Anticommutation bounds for the Kitaev model on a 16-site fragment of the honeycomb lattice

With Pauli matrices X, Y, Z on 16 sites, H is the sum of
XᵢXⱼ on i–j = 1–2, 3–4, 8–9, 11–12, 13–14, 15–16
2YᵢYⱼ on i–j = 3–7, 4–8, 5–6, 9–11, 10–13, 12–15
ZᵢZⱼ on i–j = 2–4, 5–9, 8–10, 11–14
Bound its lowest eigenvalue E₀.

Bounds are rounded outwards (lower ones down, upper ones up). Percentages come from the printed bounds.

The 16 terms alone give E₀ ≥ −10×1 − 6×2 = −22. If strings P anticommute in pairs, (Σ cP)² = Σ c². Split H into such groups, and add up their minima:
  X₁X₂ + Z₂Z₄ ≥ −√2
  X₃X₄ + 2Y₃Y₇ ≥ −√5
  X₈X₉ + 2Y₄Y₈ + Z₈Z₁₀ ≥ −√6
  X₁₁X₁₂ + 2Y₉Y₁₁ + Z₁₁Z₁₄ ≥ −√6
  X₁₃X₁₄ + 2Y₁₀Y₁₃ ≥ −√5
  X₁₅X₁₆ + 2Y₁₂Y₁₅ ≥ −√5
  2Y₅Y₆ + Z₅Z₉ ≥ −√5
So E₀ ≥ −√2 − 4×√5 − 2×√6 ≥ −15.258.

From above, take a stabilizer state with X₁X₂ = Y₃Y₇ = Y₄Y₈ = Y₅Y₆ = Y₉Y₁₁ = Y₁₀Y₁₃ = Y₁₂Y₁₅ = −1. The other 9 terms average 0, as each anticommutes with one of these (X₃X₄ with Y₃Y₇, X₈X₉ with Y₄Y₈, X₁₁X₁₂ with Y₉Y₁₁, X₁₃X₁₄ with Y₁₀Y₁₃, X₁₅X₁₆ with Y₁₂Y₁₅, Z₂Z₄ with X₁X₂, Z₅Z₉ with Y₅Y₆, Z₈Z₁₀ with Y₄Y₈, …). So E₀ ≤ −6×2 − 1 = −13.

A Lanczos vector on 65,536 states certifies E₀ ≤ −14.59717. Relative to that upper bound, the groups are 4.5% off and the stabilizer state 11%. A moment bound minimizes ⟨H⟩ requiring only ⟨O†O⟩ ≥ 0, for O in the span of 1 and:
  the 48 single Paulis (16 moments after symmetry): no gain over −22
  the 16 terms, knowing only which anticommute (Lovász): E₀ ≥ −15.201, 4.1% off
  the terms, with their true products (116 moments): E₀ ≥ −15.201, 4.1% off
  + all strings on a site or bond (143 moments): E₀ ≥ −15.201, 4.1% off
  + products of touching terms (261 moments): E₀ ≥ −14.663, 0.45% off
  + products of any two terms (1362 moments, 1 s): E₀ ≥ −14.59755, 0.0026% off

Uncertified means of each type of term:
term | Lovász | last relaxation | a ground state
XX | −0.500 | −0.453 | −0.452
YY | −0.861 | −0.870 | −0.870
ZZ | −0.465 | −0.361 | −0.361